Sums of squares for the gap of a qubit chain with a matrix-product ground state

On an infinite chain with the states |0⟩, |1⟩, Ω has amplitudes ⋯A(s₁)A(s₂)⋯, where
A(0) = [[2,1], [2,−1]]
A(1) = [[2,3], [−1,2]]
In H = Σhᵢ, each h projects 3 adjacent sites on the kernel of their density matrix in Ω. Bound the bulk gap Δ.

All bounds are rounded outwards (lower ones down, upper ones up). The percentage width comes from the printed bounds, as does the percentage after “at least”, which is rounded down.

The entries of A(s₁)A(s₂)A(s₃) give the 3-site states that occur in Ω:
(1,1): 14|000⟩ + 11|001⟩ + 22|010⟩ − 2|011⟩ + 18|100⟩ + 21|101⟩ + 26|110⟩ − 10|111⟩
(1,2): 5|000⟩ + 20|001⟩ − 5|010⟩ + 25|011⟩ + 11|100⟩ + 28|101⟩ − 11|110⟩ + 27|111⟩
(2,1): 10|000⟩ + |001⟩ + 18|010⟩ + 6|011⟩ − 2|100⟩ + 7|101⟩ − 6|110⟩ − 9|111⟩
(2,2): −|000⟩ + 12|001⟩ + |010⟩ + 23|011⟩ + 5|100⟩ − 5|110⟩ − 10|111⟩
They span 4 of 8 dimensions. Products of length 2 span all 2×2 matrices and 3 sites have exactly 4 zero-energy states. So on any longer stretch those differ only by their end indices, and Ω is the infinite chain's only one. The range of h is the orthogonal complement, spanned by these vectors:
4|001⟩ − |011⟩ − 4|100⟩ + |110⟩
6|000⟩ + 2|001⟩ + |010⟩ + 2|011⟩ − 2|100⟩ − 6|101⟩ + 3|110⟩ + 4|111⟩
5|000⟩ + |001⟩ − 5|010⟩ − 4|011⟩ + 5|100⟩ + |101⟩ − 5|110⟩ − 4|111⟩
12|000⟩ − 13|001⟩ − 12|010⟩ + 10|011⟩ − 9|100⟩ + 7|101⟩ + 9|110⟩ − 4|111⟩

The transfer map E(X) = ΣA(s)XA(s)ᵀ is [[8,8,8,10], [2,2,−1,5], [2,−1,2,5], [5,−4,−4,5]] on X₁₁,X₁₂,X₂₁,X₂₂. From (x − 3)(x − 15)(x² + x + 26) = 0 its top eigenvalue is λ = 15, with left eigenvector L = [[9,2], [2,11]] and right R = [[20,5], [5,6]]. The next in modulus is 5.10e^(±0.53πi), so the correlation length is 0.927.

One site has density matrix [[104,57], [57,106]]/210. A single mode Σₓe^(ikx)(Oₓ − ⟨O⟩)Ω is orthogonal to Ω, so Δ is at most its energy f/S, where f and S are the Fourier sums over all x of ⟨O₀†HOₓ⟩ and of the connected Cₓ = ⟨O₀†Oₓ⟩. Cₓ and S come from unrounded values. Leaving out each O that repeats a bound:
O | ⟨O⟩ | C₀, C₁, C₂ | f | k | S | Δ ≤
|0⟩⟨0| | 52/105 | 0.250, −248/3675, 0.0419 | 0.402 − 0.146 cos k + 0.112 cos 2k | 2π/3 | 0.292 | 1.44
|0⟩⟨1| | 19/70 | 0.431, 0.123, −0.00231 | 0.967 + 0.475 cos k + 0.0259 cos 2k | π/2 | 0.442 | 2.13
|1⟩⟨0| | 19/70 | 0.422, 0.123, −0.00231 | 0.478 + 0.230 cos k + 0.0143 cos 2k | π/3 | 0.547 | 1.08
Optimizing a plane wave of one tensor B that replaces the A's on 1, 2, 3, 4, 5, 6 sites (4, 8, 16, 32, 64, 128 parameters, 0.06 s) gives Δ ≤ 0.7404, 0.7402, 0.73940, 0.73939, 0.73939, 0.73939 at k = 25π/48.

A short certificate, checked exactly, is M = 0.5{h₁,h₂} + 0.5{h₂,h₃} + {h₁,h₃} + 0.18h₁ + 0.15h₂ + 0.18h₃ ≥ 0, with h² = h. The anticommutators have total weight 1 at each distance up to 2, as in H², and farther terms commute and have products ≥ 0. So the translates of M add up to at most H² − 0.49H, and Δ ≥ 0.49.

Lower bounds. Let εₘ be the least nonzero level of m consecutive terms with open ends. Terms more than 2 apart commute, so their products are ≥ 0, and ‖h‖ ≤ 1. Squaring the block and adding its translates, as Knabe did, then gives Δ ≥ (mεₘ − 2²)/(m − 2). Gosset and Mozgunov's weights j(m + 1 − j) on the terms give (16/13)(ε₇ − 31/48) at m = 7. More flexibly, a semidefinite program makes Σᵢⱼhᵢhⱼ/(m − |i − j|) − γΣhᵢ/m + Y⊗1 − 1⊗Y ≥ 0 on the block, where Y acts on the excited states of m − 1 terms, within each class of strings that they connect. Over all translates Y cancels and only distant products are missing, so H² ≥ γH and Δ ≥ γ.
m | largest matrix | εₘ ≥ | Knabe | Gosset–Mozgunov | unknowns in Y | γ | seconds
3 | 32 | 0.7183 | none | none | 78 | 0.713 | 0.01
4 | 64 | 0.6759 | none | none | 406 | 0.7310 | 0.08
5 | 128 | 0.7185 | none | none | 1830 | 0.73858 | 1
6 | 256 | 0.7015 | 0.0522 | none | – | not run | 0.03
7 | 512 | 0.7154 | 0.201 | 0.0856 | – | not run | 0.1

What mattered at m = 5. Each version of that inequality is limited by a worst block state (uncertified), whose products at distance 0, 1, … add up to about the best γ, in units of its energy.
version | products by distance | γ
Y = 0 | 1.000, −0.216, −0.177, 0.003, 0.0002 | 0.610
no products beyond distance 2 | 1.000, −0.056, −0.220 | 0.724
full | 1.000, −0.058, −0.206, 0.001, 0.001 | 0.73858

So 0.73858 ≤ Δ ≤ 0.73939, a width of 0.11% of the upper bound. The level ε₇ ≤ 0.7155, with 17, 22, 6, 10, 6, 22, 17% of its energy on successive terms, lies at least 3.1% below Δ: the ends put it inside the bulk gap. A ring of 14 sites has gap 0.752 (uncertified), but these bounds are for the infinite chain.